# Aronszajn's intermediate Hamiltonians, which keep a few squares of a positive perturbation: one C–C π bond and one C–H σ bond of cis-hex-3-ene-1,5-diyne with its C6–H10 bond stretched to 1.45 Å

cis-hex-3-ene-1,5-diyne (C₆H₄, SMILES C#C/C=C\C#C, with its heavy atoms numbered from the left), with its C6–H10 bond stretched from 1.05 to 1.45 Å. Bond lengths in Å: C5–C6 1.20. We keep 4 electrons in 4 localized RHF/6-31G orbitals, and freeze the other 36. Filled in the mean field: 1 = σ(C6–H10), 2 = π(C5–C6). Empty: 3 = σ*(C6–H10), 4 = π*(C5–C6). The exchange integrals (pq|pq) listed below are rounded up, to keep the repulsion positive.

H = Σ h_pq E_pq + ½ Σ (pq|rs) (E_pq E_rs − δ_qr E_ps), where E_pq = a†_p↑ a_q↑ + a†_p↓ a_q↓. It is defined by these rounded integrals, in millihartree, with h_pq = h_qp and (pq|rs) = (qp|rs) = (rs|pq). Any others are zero.
h11 = −1874, h22 = −1565, h33 = −1337, h44 = −1218, h13 = −200, h24 = 192
(11|11) = 586, (11|22) = 350, (11|33) = 574, (11|44) = 376, (22|22) = 479, (22|33) = 333, (22|44) = 489, (33|33) = 619, (33|44) = 357, (44|44) = 523
(12|12) = 20, (13|13) = 164, (14|14) = 32, (23|23) = 13, (24|24) = 142, (34|34) = 22
(11|13) = 30, (11|24) = −109, (22|13) = 92, (22|24) = 3, (33|13) = −24, (33|24) = −103, (44|13) = 105, (44|23) = −1, (44|24) = 8
(12|14) = −23, (12|23) = 15, (12|34) = −18, (13|24) = −40, (14|23) = −17, (14|34) = 24, (23|34) = −15

Proved bounds are rounded outwards, and the gaps between them come from the printed numbers. Means, estimates and other approximate numbers below are rounded one at a time, so a list of them can miss its exact total in the last digit, and one that shows as zero may just be small.

Let E be the lowest energy of 4 electrons in a singlet. The plan is to write H = B + V, where B's spectrum is known and V is positive, and then to keep just enough of V. We use the whole space to decide what to keep. But the proof needs V's action on only a few states, so it also works when there are infinitely many, provided that B has only finitely many levels, and no continuum, below E. Write n1 = E_11, T12 = E_12 + E_21 and so on.

## A trial state

H is small enough to diagonalize numerically, so we use the ground state and its energy to choose a short trial state, allowing up to nine configurations and 30 determinants in all. For an upper bound, mix these configurations, where |2200⟩ means a†_1↑ a†_1↓ a†_2↑ a†_2↓ acting on the vacuum, and so on:
φ1 = |2200⟩
φ2 = |0220⟩
φ3 = |2002⟩
φ4 = |↑↓↑↓⟩ − |↑↓↓↑⟩ − |↓↑↑↓⟩ + |↓↑↓↑⟩
φ5 = |0022⟩
φ6 = |0202⟩
The determinant |2200⟩ has the energy −2·1874 − 2·1565 + 586 + 479 + 4·350 − 2·20 = −4453. By the Slater–Condon rules, the lower triangle of ⟨φi|H + 4453|φj⟩ is
φ1: 0
φ2: 164, 1053
φ3: 142, 0, 818
φ4: 114, 8, 8, 3218
φ5: 0, 142, 164, 114, 1869
φ6: 32, 22, 20, −38, 13, 1561
Take ψ = 200 φ1 − 30 φ2 − 34 φ3 − 7 φ4 + 6 φ5 − 3 φ6. Then ⟨ψ|H + 4453|ψ⟩ = −2238941 and ⟨ψ|ψ⟩ = 42297, so E ≤ −4453 − 2238941/42297 ≤ −4505.9.

## Choosing the solvable part

Taking V to be the whole repulsion would leave a lowest energy of about −7181, which is far too low. So put only the repulsion of the density's fluctuation into V. That is ½ Σ (pq|rs) δE_pq δE_rs, with each δE measured from its mean in φ1, and an exact Cholesky factorization shows that it is a sum of squares. What it leaves of H is
−3530 − 403 n1 − 234 n2 + 68 n3 + 152.5 n4 + 21.5 T13 − 6.5 T24
Squaring a_p ± a_q and its adjoint bounds each ±T_pq by n_p + n_q, by 4 − n_p − n_q, and so by 2. Use the first if φ1 has fewer than two electrons in p and q, the second if it has more, and otherwise 2. Putting those squares into V too leaves
B = −3586 − 403 n1 − 234 n2 + 68 n3 + 152.5 n4

From here on, measure energies from −4453, so that the upper bound from ψ is −52.9. With the occupations written in a row, the lowest of B's 20 singlet levels are
−407 for 2200, −105 for 2110, −20.5 for 2101, 64 for 1210, 148.5 for 1201
Each square that we keep will have rank one, so adding it to B can lift only one level past a given energy. So a tight bound needs a square for each level of B below E. If no level lies between E and the energy of ψ, that is two squares.

## Keeping one square

Since V = H − B is positive, the Cauchy–Schwarz inequality gives V ≥ V|ψ⟩⟨ψ|V/⟨ψ|V|ψ⟩. More generally, for several states u,
V ≥ Σ V|u_j⟩ (S⁻¹)_jk ⟨u_k|V, with S_jk = ⟨u_j|V|u_k⟩,
because the difference is (1 − R)† V (1 − R), for R = Σ |u_j⟩ (S⁻¹)_jk ⟨u_k|V. Call B plus the right-hand side H′. It acts on each u just as H does, so it is best to start with a good trial state.
For the normalized ψ, V has a mean of about 307, and Vψ has a length of about 365, with 89% of its weight on 2200, 5.7% on 0220 and 3.4% on 2002, leaving out any smaller parts.

The lowest levels of H′ are now about −105.0, −54.2 and −20.5. In its lowest state, the part of V that has been left out has a mean of about 504.0.

## The second square

Let w be the lowest state of H′, normalized, and V′ the part of V that is left out. Adding a state χ to the u raises the energy of w by ⟨χ|V′|w⟩²/⟨χ|V′|χ⟩, but the lowest level can't rise past the present second one. For each new square, we evaluate that formula for every configuration of up to six determinants that the u don't already span. The leading candidates are those in the top three, either by that formula or by their weight in w. Here are the leading candidates out of 20 configurations, with computed values.

|2200⟩: weight 0.000 in w, raises its energy by 0.0, new lowest level −105.0
|2↑↓0⟩ − |2↓↑0⟩: weight 1.000 in w, raises its energy by 504.0, new lowest level −54.2
|2↑0↓⟩ − |2↓0↑⟩: weight 0.000 in w, raises its energy by 0.0, new lowest level −105.0
|20↑↓⟩ − |20↓↑⟩: weight 0.000 in w, raises its energy by 27.2, new lowest level −94.0
|↑↓20⟩ − |↓↑20⟩: weight 0.000 in w, raises its energy by 29.0, new lowest level −92.6

Take χ1 = |2↑↓0⟩ − |2↓↑0⟩. For the normalized χ1, V has a mean of about 504, and Vχ1 has a length of about 537, with 88% of its weight on 2110, 6.0% on 1120 and 5.1% on 2011, leaving out any smaller parts.

The lowest levels of H′ are now about −54.2, −20.5 and 65.1. In its lowest state, the part of V that has been left out has a mean of about 5.7.
The lowest level is now within about 12% of the upper bound, which is our rule for stopping.

## Proving the bound

Completing squares in two different orders shows that the number of levels of H′ below L is the number of levels of B below L, less the number of negative eigenvalues of the Weinstein–Aronszajn matrix
W_jk = S_jk + ⟨u_j|V (B − L)⁻¹ V|u_k⟩.
Take L = −54.3, which has two levels of B below it. With the states as written, and not normalized, the lower triangle of W is about
ψ: −3839
χ1: 0.638, −8834
Gaussian elimination in exact arithmetic, on the unrounded matrix, gives pivots of about −3839 and −8834, of which two are negative. So H′ has no level below L, and E ≥ −4453 − 54.3 = −4507.3.

## Result

So −4507.3 ≤ E ≤ −4505.9 is proved for this Hamiltonian. The window is 1.4 millihartree wide, against the 52.9 by which the upper bound lies below the mean-field determinant. Diagonalizing in floating point gives E ≈ −4506.2, which isn't part of the proof.

# The same method for one C–C π bond and one C–H σ bond of cis-hex-3-ene-1,5-diyne with its C6–H10 bond stretched to 2.10 Å

cis-hex-3-ene-1,5-diyne (C₆H₄, SMILES C#C/C=C\C#C, with its heavy atoms numbered from the left), with its C6–H10 bond stretched from 1.05 to 2.10 Å. Bond lengths in Å: C5–C6 1.20. We keep 4 electrons in 4 localized RHF/6-31G orbitals, and freeze the other 36. Filled in the mean field: 1 = σ(C6–H10), 2 = π(C5–C6). Empty: 3 = σ*(C6–H10), 4 = π*(C5–C6). The exchange integrals (pq|pq) listed below are rounded up, to keep the repulsion positive.

H = Σ h_pq E_pq + ½ Σ (pq|rs) (E_pq E_rs − δ_qr E_ps), where E_pq = a†_p↑ a_q↑ + a†_p↓ a_q↓. It is defined by these rounded integrals, in millihartree, with h_pq = h_qp and (pq|rs) = (qp|rs) = (rs|pq). Any others are zero.
h11 = −1586, h22 = −1506, h33 = −1323, h44 = −1152, h12 = −1, h13 = −244, h23 = 1, h24 = 164
(11|11) = 485, (11|22) = 320, (11|33) = 479, (11|44) = 343, (22|22) = 481, (22|33) = 292, (22|44) = 490, (33|33) = 536, (33|44) = 313, (44|44) = 523
(12|12) = 18, (13|13) = 173, (14|14) = 29, (23|23) = 12, (24|24) = 142, (34|34) = 20
(11|13) = 44, (11|24) = −95, (22|12) = 1, (22|13) = 107, (22|23) = −1, (22|24) = 4, (33|12) = −1, (33|13) = −31, (33|23) = 1, (33|24) = −83, (44|12) = 1, (44|13) = 120, (44|23) = −1, (44|24) = 6
(12|13) = 1, (12|14) = −21, (12|23) = 14, (12|34) = −17, (13|23) = −1, (13|24) = −45, (14|23) = −16, (14|34) = 23, (23|34) = −13

Let E be the lowest energy of 4 electrons in a singlet.

## A trial state

H is small enough to diagonalize numerically, so we use the ground state and its energy to choose a short trial state, allowing up to nine configurations and 30 determinants in all. For an upper bound, mix these configurations, where |↑2↓0⟩ means a†_1↑ a†_2↑ a†_2↓ a†_3↓ acting on the vacuum, and so on:
φ1 = |2200⟩
φ2 = |0220⟩
φ3 = |2002⟩
φ4 = |↑↓↑↓⟩ − |↑↓↓↑⟩ − |↓↑↑↓⟩ + |↓↑↓↑⟩
φ5 = |0022⟩
φ6 = |↑2↓0⟩ − |↓2↑0⟩
φ7 = |↑0↓2⟩ − |↓0↑2⟩
φ8 = |0202⟩
The determinant |2200⟩ has the energy −2·1586 − 2·1506 + 485 + 481 + 4·320 − 2·18 = −3974. By the Slater–Condon rules, the lower triangle of ⟨φi|H + 3974|φj⟩ is
φ1: 0
φ2: 173, 477
φ3: 142, 0, 820
φ4: 122, 22, 22, 2016
φ5: 0, 142, 173, 122, 1295
φ6: 0, −150, 0, −38, 0, 760
φ7: 0, 0, 34, 6, −116, 284, 2398
φ8: 29, 20, 18, −36, 12, 46, 28, 1338
Take ψ = 100 φ1 − 33 φ2 − 17 φ3 − 5 φ4 + 6 φ5 − 6 φ6 + φ7 − φ8. Then ⟨ψ|H + 3974|ψ⟩ = −1021467 and ⟨ψ|ψ⟩ = 11589, so E ≤ −3974 − 1021467/11589 ≤ −4062.1.

## Choosing the solvable part

Taking V to be the whole repulsion would leave a lowest energy of about −6604, which is far too low. So put only the repulsion of the density's fluctuation into V. That is ½ Σ (pq|rs) δE_pq δE_rs, with each δE measured from its mean in φ1, and an exact Cholesky factorization shows that it is a sum of squares. What it leaves of H is
−3212 − 328.5 n1 − 230.5 n2 − 151.5 n3 + 157 n4 + T12 + 33 T13 − 1.5 T23 − 6 T24
Squaring a_p ± a_q and its adjoint bounds each ±T_pq by n_p + n_q, by 4 − n_p − n_q, and so by 2. Use the first if φ1 has fewer than two electrons in p and q, the second if it has more, and otherwise 2. Putting those squares into V too leaves
B = −3297 − 327.5 n1 − 229.5 n2 − 151.5 n3 + 157 n4

From here on, measure energies from −3974, so that the upper bound from ψ is −88.1. With the occupations written in a row, the lowest of B's 20 singlet levels are
−437 for 2200, −359 for 2110, −281 for 2020, −261 for 1210, −183 for 1120, −85 for 0220, −50.5 for 2101, 27.5 for 2011
Each square that we keep will have rank one, so adding it to B can lift only one level past a given energy. So a tight bound needs a square for each level of B below E. If no level lies between E and the energy of ψ, that is five squares.

## Keeping one square

For the normalized ψ, V has a mean of about 287, and Vψ has a length of about 335, with 94% of its weight on 2200, 3.7% on 2002 and 1.7% on 0022, leaving out any smaller parts.

The lowest levels of H′ are now about −359.0, −281.1 and −261.8. In its lowest state, the part of V that has been left out has a mean of about 528.0.

## The second square

Here are the leading candidates out of 20 configurations, with computed values.

|2200⟩: weight 0.000 in w, raises its energy by 0.0, new lowest level −359.0
|2↑↓0⟩ − |2↓↑0⟩: weight 1.000 in w, raises its energy by 528.0, new lowest level −281.1
|20↑↓⟩ − |20↓↑⟩: weight 0.000 in w, raises its energy by 18.2, new lowest level −351.9
|↑2↓0⟩ − |↓2↑0⟩: weight 0.000 in w, raises its energy by 0.0, new lowest level −359.0
|↑↓20⟩ − |↓↑20⟩: weight 0.000 in w, raises its energy by 35.5, new lowest level −351.7

Take χ1 = |2↑↓0⟩ − |2↓↑0⟩. For the normalized χ1, V has a mean of about 528, and Vχ1 has a length of about 561, with 89% of its weight on 2110, 7.4% on 1120 and 3.2% on 2011, leaving out any smaller parts.

The lowest levels of H′ are now about −281.1, −261.8 and −202.3. In its lowest state, the part of V that has been left out has a mean of about 1026.5.

## The third square

|2200⟩: weight 0.002 in w, raises its energy by 0.0, new lowest level −281.1
|2020⟩: weight 0.998 in w, raises its energy by 1026.3, new lowest level −261.8
|↑2↓0⟩ − |↓2↑0⟩: weight 0.000 in w, raises its energy by 1.3, new lowest level −281.1
|↑0↓2⟩ − |↓0↑2⟩: weight 0.000 in w, raises its energy by 1.8, new lowest level −280.6

Take χ2 = |2020⟩. For the normalized χ2, V has a mean of about 1028, and Vχ2 has a length of about 1031, with 99% of its weight on 2020, leaving out any smaller parts.

The lowest levels of H′ are now about −261.8, −202.3 and −89.9. In its lowest state, the part of V that has been left out has a mean of about 638.3.

## The fourth square

|2200⟩: weight 0.008 in w, raises its energy by 7.7, new lowest level −259.8
|2002⟩: weight 0.000 in w, raises its energy by 0.1, new lowest level −261.7
|↑2↓0⟩ − |↓2↑0⟩: weight 0.991 in w, raises its energy by 637.8, new lowest level −202.3
|↑0↓2⟩ − |↓0↑2⟩: weight 0.000 in w, raises its energy by 29.2, new lowest level −247.0
|0220⟩: weight 0.000 in w, raises its energy by 14.3, new lowest level −258.6

Take χ3 = |↑2↓0⟩ − |↓2↑0⟩. For the normalized χ3, V has a mean of about 641, and Vχ3 has a length of about 674, with 90% of its weight on 1210, 4.4% on 1012 and 2.5% on 0220, leaving out any smaller parts.

The lowest levels of H′ are now about −202.3, −92.3 and −87.6. In its lowest state, the part of V that has been left out has a mean of about 507.4.

## The fifth square

|2200⟩: weight 0.000 in w, raises its energy by 0.0, new lowest level −202.2
|20↑↓⟩ − |20↓↑⟩: weight 0.003 in w, raises its energy by 0.2, new lowest level −202.2
|↑↓20⟩ − |↓↑20⟩: weight 0.844 in w, raises its energy by 506.1, new lowest level −92.3
|↑02↓⟩ − |↓02↑⟩: weight 0.000 in w, raises its energy by 16.3, new lowest level −196.6
|0↑↓2⟩ − |0↓↑2⟩: weight 0.000 in w, raises its energy by 1.7, new lowest level −201.3

Take χ4 = |↑↓20⟩ − |↓↑20⟩. For the normalized χ4, V has a mean of about 650, and Vχ4 has a length of about 677, with 92% of its weight on 1120, 5.0% on 2110 and 2.4% on 1021, leaving out any smaller parts.

The lowest levels of H′ are now about −92.3, −87.6 and −53.7. In its lowest state, the part of V that has been left out has a mean of about 383.1.
The lowest level is now within about 12% of the upper bound, which is our rule for stopping.

## Proving the bound

Take L = −92.4, which has five levels of B below it. With the states as written, and not normalized, the lower triangle of W is about
ψ: −40141
χ1: −231, −1363
χ2: −3814, −11.1, −4515
χ3: −2521, 47.0, −89.1, −202
χ4: −1783, −2515, 40.6, 21.1, −8116
Gaussian elimination in exact arithmetic, on the unrounded matrix, gives pivots of about −40141, −1362, −4153, −35 and −3400, of which five are negative. So H′ has no level below L, and E ≥ −3974 − 92.4 = −4066.4.

## Result

So −4066.4 ≤ E ≤ −4062.1 is proved for this Hamiltonian. The window is 4.3 millihartree wide, against the 88.1 by which the upper bound lies below the mean-field determinant. Diagonalizing in floating point gives E ≈ −4062.4, which isn't part of the proof.

# The same method for one C–C π bond and one C–H σ bond of cis-hex-3-ene-1,5-diyne with its C6–H10 bond stretched to 2.55 Å

cis-hex-3-ene-1,5-diyne (C₆H₄, SMILES C#C/C=C\C#C, with its heavy atoms numbered from the left), with its C6–H10 bond stretched from 1.05 to 2.55 Å. Bond lengths in Å: C5–C6 1.20. We keep 4 electrons in 4 localized RHF/6-31G orbitals, and freeze the other 36. Filled in the mean field: 1 = σ(C6–H10), 2 = π(C5–C6). Empty: 3 = σ*(C6–H10), 4 = π*(C5–C6). The exchange integrals (pq|pq) listed below are rounded up, to keep the repulsion positive.

H = Σ h_pq E_pq + ½ Σ (pq|rs) (E_pq E_rs − δ_qr E_ps), where E_pq = a†_p↑ a_q↑ + a†_p↓ a_q↓. It is defined by these rounded integrals, in millihartree, with h_pq = h_qp and (pq|rs) = (qp|rs) = (rs|pq). Any others are zero.
h11 = −1474, h22 = −1480, h33 = −1277, h44 = −1125, h12 = −2, h13 = −269, h23 = 1, h24 = 154
(11|11) = 445, (11|22) = 308, (11|33) = 439, (11|44) = 330, (22|22) = 481, (22|33) = 273, (22|44) = 490, (33|33) = 497, (33|44) = 291, (44|44) = 523
(12|12) = 19, (13|13) = 184, (14|14) = 29, (23|23) = 11, (24|24) = 142, (34|34) = 19
(11|13) = 52, (11|23) = 1, (11|24) = −90, (22|12) = 1, (22|13) = 116, (22|23) = −1, (22|24) = 4, (33|12) = −1, (33|13) = −37, (33|23) = 1, (33|24) = −74, (44|12) = 1, (44|13) = 130, (44|23) = −2, (44|24) = 5
(12|13) = 1, (12|14) = −21, (12|23) = 13, (12|34) = −17, (13|23) = −1, (13|24) = −48, (14|23) = −15, (14|34) = 23, (23|34) = −12, (24|34) = −1

Let E be the lowest energy of 4 electrons in a singlet.

## A trial state

H is small enough to diagonalize numerically, so we use the ground state and its energy to choose a short trial state, allowing up to nine configurations and 30 determinants in all. For an upper bound, mix these configurations, where |↑2↓0⟩ means a†_1↑ a†_2↑ a†_2↓ a†_3↓ acting on the vacuum, and so on:
φ1 = |2200⟩
φ2 = |0220⟩
φ3 = |2002⟩
φ4 = |↑2↓0⟩ − |↓2↑0⟩
φ5 = |0022⟩
φ6 = |↑↓↑↓⟩ − |↑↓↓↑⟩ − |↓↑↑↓⟩ + |↓↑↓↑⟩
φ7 = |↑0↓2⟩ − |↓0↑2⟩
φ8 = |2↑0↓⟩ − |2↓0↑⟩
φ9 = |0↑2↓⟩ − |0↓2↑⟩
The determinant |2200⟩ has the energy −2·1474 − 2·1480 + 445 + 481 + 4·308 − 2·19 = −3788. By the Slater–Condon rules, the lower triangle of ⟨φi|H + 3788|φj⟩ is
φ1: 0
φ2: 184, 322
φ3: 142, 0, 820
φ4: 4, −174, 0, 626
φ5: 0, 142, 184, 0, 1130
φ6: 126, 28, 28, −48, 126, 1672
φ7: 0, 0, 40, 284, −138, 4, 2254
φ8: −2, 0, 0, −158, 0, −52, −162, 1080
φ9: 0, 44, 0, −162, 46, 186, −158, 368, 1712
Take ψ = 100 φ1 − 49 φ2 − 17 φ3 − 11 φ4 + 9 φ5 − 6 φ6 + 2 φ7 − φ8 + φ9. Then ⟨ψ|H + 3788|ψ⟩ = −1590362 and ⟨ψ|ψ⟩ = 13169, so E ≤ −3788 − 1590362/13169 ≤ −3908.7.

## Choosing the solvable part

Taking V to be the whole repulsion would leave a lowest energy of about −6399, which is far too low. So put only the repulsion of the density's fluctuation into V. That is ½ Σ (pq|rs) δE_pq δE_rs, with each δE measured from its mean in φ1, and an exact Cholesky factorization shows that it is a sum of squares. What it leaves of H is
−3084 − 306.5 n1 − 228.5 n2 − 208.5 n3 + 158.5 n4 + 41.5 T13 + T23 − 6 T24
Squaring a_p ± a_q and its adjoint bounds each ±T_pq by n_p + n_q, by 4 − n_p − n_q, and so by 2. Use the first if φ1 has fewer than two electrons in p and q, the second if it has more, and otherwise 2. Putting those squares into V too leaves
B = −3181 − 306.5 n1 − 228.5 n2 − 208.5 n3 + 158.5 n4

From here on, measure energies from −3788, so that the upper bound from ψ is −120.7. With the occupations written in a row, the lowest of B's 20 singlet levels are
−463 for 2200, −443 for 2110, −423 for 2020, −365 for 1210, −345 for 1120, −267 for 0220, −76 for 2101, −56 for 2011, 2 for 1201
Each square that we keep will have rank one, so adding it to B can lift only one level past a given energy. So a tight bound needs a square for each level of B below E. If no level lies between E and the energy of ψ, that is six squares.

## Keeping one square

For the normalized ψ, V has a mean of about 276, and Vψ has a length of about 317, with 88% of its weight on 2200, 4.1% on 0220, 3.8% on 2002 and 2.3% on 0022, leaving out any smaller parts.

The lowest levels of H′ are now about −443.0, −423.0 and −366.7. In its lowest state, the part of V that has been left out has a mean of about 546.0.

## The second square

Here are the leading candidates out of 20 configurations, with computed values.

|2200⟩: weight 0.000 in w, raises its energy by 0.0, new lowest level −443.0
|2↑↓0⟩ − |2↓↑0⟩: weight 1.000 in w, raises its energy by 546.0, new lowest level −423.0
|20↑↓⟩ − |20↓↑⟩: weight 0.000 in w, raises its energy by 14.4, new lowest level −437.5
|↑2↓0⟩ − |↓2↑0⟩: weight 0.000 in w, raises its energy by 0.0, new lowest level −443.0
|↑↓20⟩ − |↓↑20⟩: weight 0.000 in w, raises its energy by 39.7, new lowest level −438.2

Take χ1 = |2↑↓0⟩ − |2↓↑0⟩. For the normalized χ1, V has a mean of about 546, and Vχ1 has a length of about 579, with 89% of its weight on 2110, 8.0% on 1120 and 2.5% on 2011, leaving out any smaller parts.

The lowest levels of H′ are now about −423.0, −366.7 and −354.6. In its lowest state, the part of V that has been left out has a mean of about 1038.3.

## The third square

|2200⟩: weight 0.000 in w, raises its energy by 0.1, new lowest level −423.0
|2020⟩: weight 1.000 in w, raises its energy by 1038.3, new lowest level −366.7
|↑2↓0⟩ − |↓2↑0⟩: weight 0.000 in w, raises its energy by 0.6, new lowest level −423.0
|↑0↓2⟩ − |↓0↑2⟩: weight 0.000 in w, raises its energy by 1.5, new lowest level −422.4
|0022⟩: weight 0.000 in w, raises its energy by 1.3, new lowest level −422.4

Take χ2 = |2020⟩. For the normalized χ2, V has a mean of about 1039, and Vχ2 has a length of about 1042, with 99.5% of its weight on 2020, leaving out any smaller parts.

The lowest levels of H′ are now about −366.7, −354.6 and −285.8. In its lowest state, the part of V that has been left out has a mean of about 665.8.

## The fourth square

|2200⟩: weight 0.027 in w, raises its energy by 32.7, new lowest level −362.9
|↑2↓0⟩ − |↓2↑0⟩: weight 0.972 in w, raises its energy by 658.4, new lowest level −354.6
|↑0↓2⟩ − |↓0↑2⟩: weight 0.000 in w, raises its energy by 27.5, new lowest level −354.6
|0220⟩: weight 0.001 in w, raises its energy by 7.8, new lowest level −365.9

Take χ3 = |↑2↓0⟩ − |↓2↑0⟩. For the normalized χ3, V has a mean of about 678, and Vχ3 has a length of about 714, with 90% of its weight on 1210, 4.0% on 1012 and 3.0% on 0220, leaving out any smaller parts.

The lowest levels of H′ are now about −354.6, −291.3 and −123.6. In its lowest state, the part of V that has been left out has a mean of about 553.5.

## The fifth square

|2200⟩: weight 0.000 in w, raises its energy by 0.1, new lowest level −354.6
|20↑↓⟩ − |20↓↑⟩: weight 0.000 in w, raises its energy by 1.6, new lowest level −354.1
|↑↓20⟩ − |↓↑20⟩: weight 0.883 in w, raises its energy by 553.3, new lowest level −291.3
|↑02↓⟩ − |↓02↑⟩: weight 0.000 in w, raises its energy by 12.5, new lowest level −350.4
|0↑↓2⟩ − |0↓↑2⟩: weight 0.000 in w, raises its energy by 1.8, new lowest level −353.6

Take χ4 = |↑↓20⟩ − |↓↑20⟩. For the normalized χ4, V has a mean of about 678, and Vχ4 has a length of about 705, with 93% of its weight on 1120, 5.4% on 2110 and 1.7% on 1021, leaving out any smaller parts.

The lowest levels of H′ are now about −291.3, −123.6 and −108.8. In its lowest state, the part of V that has been left out has a mean of about 656.7.

## The sixth square

|2200⟩: weight 0.213 in w, raises its energy by 598.3, new lowest level −123.7
|2002⟩: weight 0.001 in w, raises its energy by 3.0, new lowest level −289.8
|0220⟩: weight 0.754 in w, raises its energy by 654.1, new lowest level −123.6
|0022⟩: weight 0.000 in w, raises its energy by 32.4, new lowest level −274.7

Take χ5 = |0220⟩. For the normalized χ5, V has a mean of about 589, and Vχ5 has a length of about 652, with 82% of its weight on 0220, 8.0% on 2200, 4.7% on 0022 and 3.6% on 1210, leaving out any smaller parts.

The lowest levels of H′ are now about −123.6, −108.8 and −83.7. In its lowest state, the part of V that has been left out has a mean of about 16.4.
The lowest level is now within about 12% of the upper bound, which is our rule for stopping.

## Proving the bound

Take L = −123.6, which has six levels of B below it. With the states as written, and not normalized, the lower triangle of W is about
ψ: −3624
χ1: −922, −757
χ2: −1492, −20.5, −2550
χ3: −1621, −2.02, 207, −2266
χ4: −1413, −1305, 30.5, −4.79, −2846
χ5: 404, 11.2, −154, 1007, 24.9, −1909
Gaussian elimination in exact arithmetic, on the unrounded matrix, gives pivots of about −3624, −523, −1689, −427, −539 and −1165, of which six are negative. So H′ has no level below L, and E ≥ −3788 − 123.6 = −3911.6.

## Result

So −3911.6 ≤ E ≤ −3908.7 is proved for this Hamiltonian. The window is 2.9 millihartree wide, against the 120.7 by which the upper bound lies below the mean-field determinant. Diagonalizing in floating point gives E ≈ −3909.4, which isn't part of the proof.